Quantum Max Cut on a graph with 11 vertices and 19 edges, with weights

On 11 qubits, hᵢⱼ = (1 − SWAPᵢⱼ)/2 projects on a singlet. Bound the top eigenvalue λ of Σ w hᵢⱼ over the 19 edges:
w = 3 on 1–2, 2–3, 6–10, 10–11
w = 2 on 1–4, 3–4, 5–6, 5–11, 7–8, 8–9
w = 1 on 1–9, 2–7, 3–9, 4–5, 4–8, 5–8, 6–7, 7–11, 9–10

Bounds are rounded outwards (lower ones down, upper ones up). Percentages come from the printed bounds, and the share of λ that the matching achieves is rounded down.

Any state's score bounds λ from below. A maximum cut, {1,3,6,8,11} | {2,4,5,7,9,10}, misses 2–7, 4–5, 9–10, and scores 30/2 as a product state. Singlets on the matching 1–4, 2–3, 5–11, 6–10, 7–8 leave 1/4 on the other edges, and score 12 + 21/4 = 17.25.

From above, a star of d edges has Σh ≤ (d+1)/2, so the positive parts of 2⟨h⟩ − 1 form a fractional matching. Its dual, yᵢ + yⱼ ≥ w with y = 2 on {2,8,10} and 1 on {1,3,4,5,6,11} (0 elsewhere), gives λ ≤ (33 + 12)/2 = 22.5.

Squares of Hermitian operators are nonnegative, and expand by h² = h and {hᵢⱼ, hᵢₖ} = (hᵢⱼ + hᵢₖ − hⱼₖ)/2. Images are under the 8 symmetries generated by (6 11), (1 3) and (1 6)(2 10)(3 11)(4 5)(7 9).
  (9 − 5(h₁,₂ + h₁,₄) − 3h₁,₉)² = 81 − 45(h₁,₂ + h₁,₄) − 30h₁,₉ − 12.5h₂,₄ − 7.5(h₂,₉ + h₄,₉), weight 2, 4 images
  (9 − 5(h₁,₂ + h₂,₃) − 3h₂,₇)² = 81 − 45(h₁,₂ + h₂,₃) − 30h₂,₇ − 12.5h₁,₃ − 7.5(h₁,₇ + h₃,₇), weight 2, 2 images
  (5 − 2(h₁,₄ + h₃,₄ + h₄,₅ + h₄,₈))² = 25 − 10(h₁,₄ + h₃,₄ + h₄,₅ + h₄,₈) − 2(h₁,₃ + h₁,₅ + h₁,₈ + h₃,₅ + h₃,₈ + h₅,₈), weight 3, 2 images
  (10 − (h₄,₈ + h₅,₈) − 6(h₇,₈ + h₈,₉))² = 100 − 12.5(h₄,₈ + h₅,₈) − 60(h₇,₈ + h₈,₉) − 0.5h₄,₅ − 3(h₄,₇ + h₄,₉ + h₅,₇ + h₅,₉) − 18h₇,₉, weight 2
The weighted sum is ≥ 0, with constant 4×2×81 + 2×2×81 + 2×3×25 + 2×100 = 1322. Dropping non-edges, each coefficient of −h should reach 60w:
  1–2, 2–3, 6–10, 10–11: 2×2×45 = 180
  1–4, 3–4, 5–6, 5–11: 2×45 + 3×10 = 120
  1–9, 3–9, 6–7, 7–11: 2×30 = 60
  2–7, 9–10: 2×30 = 60
  4–5: 2×3×10 + 2×0.5 = 61
  4–8, 5–8: 3×10 + 3×2 + 2×12.5 = 61
  7–8, 8–9: 2×60 = 120
So λ ≤ 1322/60 < 22.0334.

Diagonalization certifies 20.77466 ≤ λ ≤ 20.77467. Measured from the lower end, the stars are 8.3% off and these squares 6.1%. At level k of a hierarchy, a semidefinite program finds the best sum of squares of degree-k polynomials in Paulis or swaps:
  Pauli level 1 (21 moments): λ ≤ 29.9363, 44% off
  swap level 1 (277 moments): λ ≤ 21.0071, 1.1% off
  Pauli level 2 (277 moments, 0.2 s): λ ≤ 20.8228, 0.23% off
  swap level 1 plus products of two edges (970 moments, 2 s): λ ≤ 20.77468, <0.001% off

Uncertified ⟨h⟩ at swap level 1 (in brackets, the top eigenstate), for one edge of each symmetry class: 0.73 (0.74) on 1–2, 0.69 (0.71) on 1–4, 0.49 (0.43) on 1–9, 0.34 (0.25) on 2–7, 0.43 (0.29) on 4–5, 0.38 (0.40) on 4–8, 0.70 (0.70) on 7–8. The relaxation puts 17.668 on the 55 pairs within {1…11}, where a total spin ≥ 1/2 allows (11 − 1)(11 + 3)/8 = 17.5. That constraint alone gives 20.9431, closing 28% of the gap.

Total spin 11/2 scores 0. For each lower total spin S, the top eigenvalue, and its bound from swap level 1 with ⟨hS²⟩ = S(S+1)⟨h⟩ imposed:
  S = 9/2, irrep [10,1], dimension 11 − 1 = 10: x/2 ≈ 5.990, where x⁴ − 25x³ + 204x² − 618x + 512 = 0; bound 6.204
  S = 7/2, irrep [9,2], dimension 55 − 11 = 44: 11.708; bound 12.016
  S = 5/2, irrep [8,3], dimension 165 − 55 = 110: 15.597; bound 16.316
  S = 3/2, irrep [7,4], dimension 330 − 165 = 165: 18.417; bound 19.307
  S = 1/2, irrep [6,5], dimension 462 − 330 = 132: 20.775; bound 20.931
Only S = 1/2 has a bound reaching λ.

By the printed squares alone, the matching achieves 17.25/22.0334 ≥ 78.2% of λ.